18 spin-polarized electrons on Haldane's sphere at 2l = 31 with Coulomb repulsion in the n = 2 level

N = 18 spin-polarized electrons share the 32 orbitals of one Landau level on a sphere, a finite shell with l = 31/2. That is the value 2l = (5/3) N + 1 of Jain's ν = 3/5 state. With n_m the number of pairs of angular momentum 2l − m (m odd), and Haldane's pseudopotentials V_m as coefficients,
H = 0.4118 n₁ + 0.3714 n₃ + 0.3131 n₅ + 0.2509 n₇ + 0.2197 n₉ + 0.1999 n₁₁ + 0.186 n₁₃ + 0.1758 n₁₅ + 0.168 n₁₇ + 0.162 n₁₉ + 0.1574 n₂₁ + 0.1539 n₂₃ + 0.1513 n₂₅ + 0.1495 n₂₇ + 0.1483 n₂₉ + 0.1479 n₃₁.
These are the rounded values for 1/r (in units of e²/εℓ) in the n = 2 Landau level, with r the chord in magnetic lengths ℓ and radius √(27/2). There is no neutralizing background. Bound the ground-state energy E.

Bounds are rounded outwards (lower ones down, upper ones up), and the certificate's constant down. Gaps come from the printed numbers, and the shares of the excess are rounded to sum to 100%.

The 16 numbers n_m ≥ 0 sum to 153. Spread evenly over the pair states they give 38.555, the mean energy of all 4.7×10⁸ states. The occupations 00111111110000000001111111111000 of the L_z orbitals give E ≤ 37.700. An unrestricted determinant (0.4 s) gives E ≤ 37.667. Gaps to the best upper bound are given as shares of the 0.888 gained below that mean.

Minimizing ⟨H⟩ over mean n_m, under conditions that every state obeys, bounds E from below. The rank-k density multipole has the square G_k = 18 + 2 Σ R_k(m) n_m ≥ 0, where the 6j symbol in R_k(m) = 32(−1)^m{31/2 31/2 31−m; 31/2 31/2 k} makes it a polynomial in x = (31 − m)(32 − m)/511.5 − 1: R₁ = x, R₂ = (1023 x² + 2 x − 341)/680. The 14 holes form h_m = n_m − (1/8) w_m ≥ 0 pairs in a channel of w_m states, so n₁ ≥ 61/8, n₃ ≥ 57/8, n₅ ≥ 53/8 and so on.
With G₁ alone, the minimum 32.747 has n₉ ≈ 109.26 and n₁₁ ≈ 43.74, where R₁ ≈ −0.011, −0.179 and G₁ = 0. Dually, with rounded multipliers, every V_m ≥ 0.2209 + 0.1178 R₁, and Σ R_k n_m ≥ −9, so E ≥ 153·0.2209 − 9·0.1178 ≥ 32.737.
With G₁ and G₂ alone, the minimum 36.261 has n₁ = 9.48, n₇ ≈ 108.07 and n₃₁ ≈ 35.45, where R₂ ≈ 0.508, −0.456, 1.000 and G₁ = G₂ = 0. Dually, again with rounded multipliers, every V_m ≥ 0.2499 + 0.1611 R₁ + 0.0591 R₂, so E ≥ 153·0.2499 − 9·0.2202 ≥ 36.252.
With G₁, …, G₃ alone, the minimum 36.545 has n₁ ≈ 27.15, n₉ ≈ 91.78, n₂₃ = 927/52 and n₂₅ ≈ 16.25, where R₃ ≈ 0.155, 0.011, −0.294, −0.554 and G₁ = G₂ = G₃ = 0.
With G₁, …, G₆ alone, the minimum 36.685 has n₁ ≈ 24.80, n₇ ≈ 35.46, n₉ ≈ 45.25, n₁₇ ≈ 26.31, n₁₉ ≈ 5.71 and n₃₁ ≈ 15.46, where R₆ ≈ −0.456, −0.106, −0.319, 0.213, −0.096, 1.000 and G₁ = G₂ = G₃ = G₅ = G₆ = 0.
Each row gives the bound, and the multipole that its minimum violates most, both from unrounded n_m.
conditions | E ≥ | gap | worst multipole | time
G_k, k ≤ 1 | 32.747 | 554% | G₂ = −131 | <1 ms
G_k, k ≤ 2 | 36.261 | 158% | G₇ = −127 | <1 ms
G_k, k ≤ 3 | 36.545 | 126% | G₆ = −84 | <1 ms
G_k, k ≤ 4 | 36.545 | 126% | G₆ = −84 | <1 ms
G_k, k ≤ 5 | 36.545 | 126% | G₆ = −84 | 1 ms
G_k, k ≤ 6 | 36.685 | 111% | G₇ = −77 | 2 ms
G_k, k ≤ 8 | 37.116 | 62% | G₁₉ = −32 | 2 ms
G_k, k ≤ 10 | 37.116 | 62% | G₁₉ = −32 | 3 ms
G_k, k ≤ 12 | 37.152 | 58% | G₁₃ = −26 | 4 ms
G_k, k ≤ 16 | 37.170 | 56% | G₁₈ = −13 | 8 ms
G_k, k ≤ 20 | 37.180 | 55% | G₂₂ = −4.6 | 10 ms
G_k, k ≤ 28 | 37.181 | 55% | all ≥ 0 | 20 ms
all G_k, holes | 37.185 | 54% | all ≥ 0 | 20 ms
Onsager's choice, subtracting the potential's own multipole expansion, gives 36.007 (gap 187%).

A rounded certificate for the full linear program subtracts
0.08649 G₁ + 0.03519 G₂ + 0.0044 G₃ + 0.00728 G₅ + 0.01264 G₆ + 0.01056 G₇ + 0.00347 G₈ + 0.00115 G₁₂ + 0.00086 G₁₃ + 0.00109 G₁₈ + 0.00109 G₁₉ + 0.00141 h₅ + 0.00227 h₁₇ + 0.00177 h₁₉ + 0.00083 h₂₇
from H, leaving the constant −2.931925 and pair energies ≥ 0.262180. So E ≥ 153·0.262180 − 2.931925 ≥ 37.181. The best trial state's excess of 0.486 over that sits, by unrounded values, in G₆ (17%), G₂ (16%), G₁ (15%), G₇ (15%), G₅ (10%) and G₃ (7%), with the other 20% in smaller terms. The unrounded certificate, which isn't printed, proves the stronger 37.185.

For cubic O, O†O + OO† has no three-body part, so it constrains the n_m too. Its positivity for O = a†a†a† (T1: 42 blocks up to 5×5, 90 ms) gives 37.327 (gap 38%). Adding O = a†a†a (T2: 46 blocks up to 16×16, 0.3 s) gives 37.443 (gap 25%). In all, 37.443 ≤ E ≤ 37.667, with the lower bound from the run with T2, whose own certificate isn't printed.

The mean n_m for m ≤ 19 at each optimum, and the structure factor from all the unrounded n_m (uncertified):
m | x | spread evenly | linear program | + T1, T2 | best trial
1 | 0.82 | 18.82 | 18.73 | 17.59 | 17.45
3 | 0.59 | 17.58 | 10.02 | 11.98 | 13.56
5 | 0.37 | 16.35 | 6.63 | 13.46 | 15.66
7 | 0.17 | 15.11 | 35.05 | 21.74 | 17.09
9 | −0.01 | 13.88 | 9.94 | 16.39 | 16.62
11 | −0.18 | 12.65 | 18.18 | 15.97 | 14.65
13 | −0.33 | 11.41 | 15.05 | 11.87 | 12.14
15 | −0.47 | 10.18 | 7.89 | 8.98 | 9.83
17 | −0.59 | 8.95 | 3.63 | 6.89 | 7.96
19 | −0.70 | 7.71 | 3.13 | 5.54 | 6.66
G_k/18 for k = 1, …, 12, linear program: 0, 0, 0, 2.49, 0, 0, 0, 0, 1.03, 1.29, 0.08, 0.
+ T1, T2: 0.002, 0.04, 0.26, 1.64, 0.28, 0.21, 0.24, 0.41, 0.62, 0.65, 0.52, 0.45.
Best trial: 0.05, 0.12, 0.44, 1.14, 0.36, 0.36, 0.39, 0.44, 0.49, 0.53, 0.56, 0.58.

Adding ⟨H⟩ ≤ 37.667 and extremizing each quantity proves that every ground state has 12.87 ≤ ⟨n₁⟩ ≤ 21.32, 9.65 ≤ ⟨n₃⟩ ≤ 21.76, 1.85 ≤ ⟨G₄⟩ ≤ 32.60 and G₁ ≤ 2.80. As L(L + 1) = 255.75 G₁, its angular momentum is L ≤ 26, out of a possible 126.